¹⁹F in the d5/2–s1/2–d3/2 shell model with a surface delta force

¹⁹F is modelled as one proton and two neutrons outside an inert ¹⁶O core, in the finite basis of the orbits 0d5/2, 1s1/2 and 0d3/2 at ε = 0, 0.9 and 5.1 MeV. They interact only through the surface delta force −4πA δ(Ω₁₂), with all radial integrals set to 1 and A = 1.2 MeV for pairs of isospin 0 and 1 MeV for isospin 1. Bound the ground-state energy E, the lowest of 128 levels.

After allowing for any numerical error, bounds are rounded outwards (lower ones down, upper ones up). Gaps come from the printed numbers, and each set of other percentages is rounded to sum to 100%, counting any unlisted rest.

Diagonal elements of the interaction V, in MeV:
d5/2–d5/2, J = 0…5: −3.00, −1.95, −0.69, −1.10, −0.29, −1.71
d5/2–s1/2, J = 2, 3: −0.96, −2.40 (T = 0) and −1.20, 0 (T = 1)
d5/2–d3/2, J = 1…4: −4.32, −1.71, −0.89, −1.71 (T = 0) and 0, −0.34, 0, −1.14 (T = 1)
s1/2–s1/2, J = 0, 1: −1.00, −1.20
s1/2–d3/2, J = 1, 2: −2.40, −1.44 (T = 0) and 0, −0.80 (T = 1)
d3/2–d3/2, J = 0…3: −2.00, −1.44, −0.40, −1.44
Between J = 0 pairs in d5/2, s1/2, d3/2, V ≈ [−3.00, −1.73, −2.45; −1.73, −1.00, −1.41; −2.45, −1.41, −2.00].

Average over all determinants of protons (d5/2)¹, neutrons (d5/2)². Pair counts times means of the unrounded V, isospin 0 then 1, are (7/6)·(−1.542857) + (11/6)·(−0.600000) for d5/2–d5/2. With Σε = 0, this centroid gives E ≤ −2.89.

H is the sum over 3 pairs of V + (ε₁ + ε₂)/2, whose lowest eigenvalues, with their (J, T), are at least −5.609 (1, 0), −4.814 (0, 1), −3.568 (3, 0) and −2.331 (2, 1). So E ≥ 3·(−5.609) ≥ −16.83.

Minimizing ⟨H⟩ over two-body density matrices that obey necessary conditions gives a lower bound. Coupled to good angular momentum, the matrix has 63 entries, with ⟨T²⟩ ≥ 3/4. D, Q and G require ⟨O†O⟩ ≥ 0 for O = aa, a†a† and a†a, and T1 and T2 require ⟨O†O + OO†⟩ ≥ 0 for a†a†a† and a†a†a, in blocks labelled by the rank and isospin of O. Where a row's optimum clearly violates a block not yet imposed, one is named.
conditions | blocks, largest size | E ≥ | gap | violated eigenvalue | time
D | 10, 5 | −15.64 | 68% | G(1, 0): −0.13 | 20 ms
DQ | 20, 5 | −15.64 | 68% | G(1, 0): −0.13 | 40 ms
DG | 22, 8 | −11.60 | 15% | T2(1/2, 1/2): −0.013 | 40 ms
DQG | 32, 8 | −11.60 | 15% | T2(1/2, 1/2): −0.013 | 50 ms
+T1 | 45, 22 | −11.60 | 15% | T2(1/2, 1/2): −0.013 | 90 ms
+T2 | 60, 66 | −11.48 | 13% | – | 0.5 s
From above, Hartree–Fock (80 ms) gives −7.56 and diagonalization (128 states, 10 ms) gives −10.47. So −11.48 ≤ E ≤ −10.47 MeV, with the lower bound from the +T2 row, whose own certificate isn't printed. Gaps to that upper bound are shares of 7.58 MeV, the trial state's gain below the centroid.

In the trial state, the DQG certificate's squares make up its gap of 1.13 MeV (G 86%, D 14%). Of its 12 G blocks, these matter most. Listed, from unrounded values, are the lowest eigenvalue at the DQ optimum, the MeV lost if the block is dropped, its squares' value in the trial state, and the main transitions in its leading square.
block | eigenvalue | loss | value | transitions
(1, 0) | −0.13 | 1.4 | 0.05 | 46% d3/2→d3/2, 33% d5/2→d5/2, 18% d3/2→d5/2
(2, 0) | −0.13 | 0.092 | 0.62 | 53% d3/2→s1/2, 21% s1/2→d5/2, 16% d5/2→s1/2
(3, 0) | −0.12 | 0.032 | 0.30 | 56% d3/2→d5/2, 19% d3/2→d3/2, 18% d5/2→d5/2

The orbits' occupations (uncertified), and the number of pairs in the fullest J = 0 isotriplet, with I the total spin:
optimum | d5/2 | s1/2 | d3/2 | pairs | ⟨I²⟩
DQ | 1.94 | 0.55 | 0.51 | 1.50 | −16.3
DQG | 1.98 | 0.68 | 0.34 | 0.91 | 1.3
+T1 | 1.98 | 0.68 | 0.34 | 0.91 | 1.3
+T2 | 2.00 | 0.67 | 0.33 | 0.92 | 1.4
Hartree–Fock | 2.02 | 0.78 | 0.20 | 0.33 | 13.8
diagonalization | 1.68 | 1.04 | 0.28 | 0.56 | 0.8

With ⟨H⟩ ≤ −10.47 added, the last rung proves that the lowest state has, on average, 1.23 to 2.66 nucleons in d5/2, 0.14 to 1.41 in s1/2 and 0.03 to 0.84 in d3/2. So d5/2 holds at least 0.34 fewer than the 3 of simple filling.